The best shape of cluster for the extended Hubbard model on a chain with triangles, four-rings and four sites per cell at n = 1

Spin-½ electrons move on an infinite one-dimensional lattice with sites A, B, C and D in each cell. Each cell's bonds, with the far end's cell offset in brackets, are of three types:
  α: A–B, A–C, B–D, C–D
  β: B–C
  γ: B–C(1), C–B(1)
Coordination numbers are 2 for A and D, and 5 for B and C.

  H = Σ_bonds [−t T_ij + V q_i q_j] + Σ_sites (U/2) q_i²,

with T_ij = Σ_σ (c†_iσ c_jσ + h.c.) and q_i = n_i − 1. Here t = 1, V = −0.5 and U = 2. There is n = 1 electron per site, and e is the ground-state energy per site.

Which of these clusters of seven sites gives the highest lower bound on e? Sites are named by position, so B1 is site B of cell 1.
  (a) A0 B0 C1 B2 C3 B4 C4
  (b) A0 B0 D0 B1 C1 B2 C3
  (c) B0 C0 B1 A2 C2 D2 B3
  (d) A0 B0 A1 C1 B2 C2 B3
  (e) A0 B0 A1 C1 D1 B2 C2
  (f) A0 B0 A1 B1 C1 D1 B2
  (g) A0 B0 C0 A1 B1 C1 B2
  (h) B0 C0 A1 B1 C1 D1 B2
  (i) A0 B0 C0 D0 A1 B1 C1

Bounds are rounded outwards (lower ones down, upper ones up). Gaps come from the printed numbers.

Averaging a ground state over the lattice's symmetries keeps its energy and gives equivalent terms equal means. The equivalent sites are A ~ D and B ~ C. So if a cluster operator h has the same total coefficient, for each type of term, as one cell of H − μ Σ q_i, then 4e = ⟨h⟩, which is at least the lowest level λ of h over all sectors of particle number and Sᶻ. Each bound has its own best μ, and a cluster's means refer to a mixture of the lowest states of h with the right density. A cell has four α bonds, one β bond and two γ bonds, so with the sites numbered as listed, equal weights are:
cluster | bonds | shape | weight of a bond (α, β, γ) | of a site (A, B)
(a) | α 12, β 67, γ 23 34 45 56 | path | 4, 1, 1/2 | 2, 1/3
(b) | α 12 23, β 45, γ 25 56 67 | tree | 2, 1, 2/3 | 1, 2/5
(c) | α 45 56, β 12, γ 23 35 57 | tree | 2, 1, 2/3 | 1, 2/5
(d) | α 12 34, β 56, γ 24 45 67 | tree | 2, 1, 2/3 | 1, 2/5
(e) | α 12 34 45, β 67, γ 24 46 | tree | 4/3, 1, 1 | 2/3, 1/2
(f) | α 12 34 35 46 56, β 45, γ 25 57 | two triangles, three dangling sites | 4/5, 1, 1 | 2/3, 1/2
(g) | α 12 13 45 46, β 23 56, γ 26 35 67 | two triangles, 4-ring, one dangling site | 1, 1/2, 2/3 | 1, 2/5
(h) | α 34 35 46 56, β 12 45, γ 15 24 57 | two triangles, 4-ring, one dangling site | 1, 1/2, 2/3 | 1, 2/5
(i) | α 12 13 24 34 56 57, β 23 67, γ 27 36 | three triangles, 4-ring | 2/3, 1/2, 1 | 2/3, 1/2

Upper bounds come from trial states. Uncorrelated sites, filled at random so as to minimize just the on-site terms, have energy 0. A Hartree–Fock state in a tripled cell (local spins up to 0.31, hardly any net spin, densities that differ by up to 0.28 on equivalent sites) gives e ≤ −0.9144. Matrix-product states of bond dimension 16, 40 and 100 give e ≤ −0.9213, −0.9435 and −0.9577. A gap is the distance from a lower bound to −0.9577, relative to the energy 0.9577 gained over the uncorrelated sites.

Each bound is at its best μ. N lists the particle numbers in one optimal mixture, with uncertified probabilities.
cluster | equal weights | optimized weights | gap | N | seconds
(a) | −2.2082 | −2.0233 | 111% | 5 (0.090), 6 (0.146), 7 (0.439), 8 (0.325) | 3
(b) | −1.7719 | −1.5811 | 65% | 6 (0.336), 7 (0.329), 8 (0.335) | 2
(c) | −1.6183 | −1.5436 | 61% | 6 (0.324), 7 (0.352), 8 (0.324) | 1
(d) | −2.0087 | −1.9265 | 101% | 6 (0.18), 7 (0.64), 8 (0.18) | 2
(e) | −1.6938 | −1.5346 | 60% | 5 (0.022), 6 (0.068), 7 (0.805), 8 (0.098), 9 (0.007) | 2
(f) | −1.3076 | −1.1081 | 16% | 5 (0.03), 6 (0.27), 7 (0.39), 8 (0.31) | 2
(g) | −1.3693 | −1.3267 | 39% | 6 (0.08), 7 (0.87), 8 (0.05) | 2
(h) | −1.2025 | −1.0810 | 13% | 6 (0.27), 7 (0.58), 8 (0.03), 9 (0.11), 10 (0.01) | 2
(i) | −1.2495 | −1.1742 | 23% | 2 (0.006), 7 (0.889), 8 (0.102), others (0.003) | 1

Cluster (h) is best either way. More bonds do not settle it: (i) has 10, against 9 in (h). Reweighting helps (f) most, by 0.1995.

The weights of (a), at μ = 0, round to
  h = −4 T_12 − T_67 − 1.6 T_23 − 0.4 T_56 + 2 q_1² + 1.26 q_2² + 0.01 q_3² + 0.51 q_6² + 0.22 q_7² − 2 q_1 q_2 − 0.5 q_6 q_7 − 0.85 q_2 q_3 − 0.15 q_5 q_6.
With 0, 1, 2, … electrons the lowest levels are about 0.50, −3.03, −6.37, −7.25, −8.095, −8.095, −8.095, −8.095, −8.095, −8.095, −8.095, −7.25, −6.37, −3.03, 0.50. The proved minimum gives e ≥ −8.0952/4 = −2.0238. A separate certificate, not shown, has less rounded coefficients, and its own minimum over all particle numbers gives −2.0233.

The weights of (f), at μ = 0.27, round to
  h = −0.02 T_12 − 0.96(T_34 + T_46)/2 − 3.02(T_35 + T_56)/2 − T_45 − T_25 − T_57 + 2(q_3² + q_6²)/2 + 0.1 q_2² + 0.3 q_4² + 1.5 q_5² + 0.1 q_7² − 0.03 q_1 q_2 − 0.15(q_3 q_4 + q_4 q_6)/2 − 1.82(q_3 q_5 + q_5 q_6)/2 − 0.5 q_4 q_5 − 0.51 q_2 q_5 − 0.49 q_5 q_7 − 0.54(q_3 + q_6)/2 + 0.01 q_2 − 0.36 q_4 − 0.2 q_5 + 0.01 q_7.
The levels are about 1.58, −0.87, −3.29, −3.86, −4.15, −4.433, −4.432, −4.434, −4.432, −4.430, −4.426, −4.05, −3.64, −2.13, −0.58. The proved minimum gives e ≥ −4.4339/4 ≥ −1.1085. A separate certificate with less rounded coefficients gives −1.1081.

For (h), at μ = 0.33, h is the sum over rows of the coefficient times the average of the operators.
operators | equal share | mean at equal shares (uncertified) | optimized coefficient, rounded
T_ij on α bonds, total −4:
  T_34, T_46 | 1/2 | 1.02 | −1.45
  T_35, T_56 | 1/2 | 0.77 | −2.55
T_ij on β bonds, total −1:
  T_12 | 1/2 | 1.46 | −0.08
  T_45 | 1/2 | 0.34 | −0.92
T_ij on γ bonds, total −2:
  T_15 | 1/3 | 0.73 | −0.89
  T_24 | 1/3 | 0.81 | −0.36
  T_57 | 1/3 | 1.35 | −0.75
q_i² on B and C, total 2:
  q_1² | 1/5 | 0.36 | 0.1
  q_2² | 1/5 | 0.37 | 0
  q_4² | 1/5 | 0.41 | 0.52
  q_5² | 1/5 | 0.42 | 1.28
  q_7² | 1/5 | 0.35 | 0.1
q_i q_j on α bonds, total −2:
  q_3 q_4, q_4 q_6 | 1/2 | −0.11 | −0.61
  q_3 q_5, q_5 q_6 | 1/2 | −0.06 | −1.39
q_i q_j on β bonds, total −0.5:
  q_1 q_2 | 1/2 | −0.17 | −0.04
  q_4 q_5 | 1/2 | −0.03 | −0.46
q_i q_j on γ bonds, total −1:
  q_1 q_5 | 1/3 | −0.06 | −0.41
  q_2 q_4 | 1/3 | −0.07 | −0.2
  q_5 q_7 | 1/3 | −0.16 | −0.39
q_i on B and C, total −0.66:
  q_1 | 1/5 | 0.11 | 0.1
  q_2 | 1/5 | 0.11 | 0.06
  q_4 | 1/5 | −0.08 | −0.37
  q_5 | 1/5 | −0.07 | −0.39
  q_7 | 1/5 | −0.07 | −0.06
The terms that leave no choice add 2(q_3² + q_6²)/2 − 0.66(q_3 + q_6)/2.
The levels are about 1.82, −0.63, −3.04, −3.61, −3.95, −4.284, −4.325, −4.325, −4.325, −4.322, −4.322, −3.80, −3.23, −2.06, −0.82. The proved minimum gives e ≥ −4.3252/4 = −1.0813. A separate certificate with less rounded coefficients gives −1.0810. Equal weights let ⟨T_12⟩ exceed ⟨T_45⟩ by 1.12, and the optimum brings both to about 0.51.

The gap 0.1233 of (h) splits among the terms of H by the difference of their uncertified means:
term | coefficient per site | mean in the bound | in the best trial state | part of the gap
T_ij on α bonds | −1 | 0.8334 | 0.8699 | −0.037
T_ij on β bonds | −0.25 | 0.5100 | 0.3391 | 0.043
T_ij on γ bonds | −0.5 | 1.0081 | 0.7781 | 0.115
q_i² on A and D | 0.5 | 0.2591 | 0.2779 | 0.009
q_i² on B and C | 0.5 | 0.3970 | 0.3940 | −0.002
q_i q_j on α bonds | −0.5 | −0.0609 | −0.0722 | 0.006
q_i q_j on β bonds | −0.125 | −0.0273 | −0.0166 | −0.001
q_i q_j on γ bonds | −0.25 | −0.0878 | −0.0473 | −0.010

Two shapes can share H, each adding its own λ. Pairing (h) with (a), (b), (c), (d), (e), (f), (g) or (i) gains nothing at this precision.

Result: −1.0810 ≤ e ≤ −0.9577, a gap of 13%. The lower bound comes from the separate certificate for cluster (h). The best mean-field energy found, −0.9144, is too high by 0.0433 to 0.1666.

With U and V set to zero, the optimized bounds become (a) −2.6926, (b) −2.1100, (c) −2.0575, (d) −2.5986, (e) −2.0587, (f) −1.5896, (g) −1.8781, (h) −1.5431 and (i) −1.6457, so the lead is unchanged.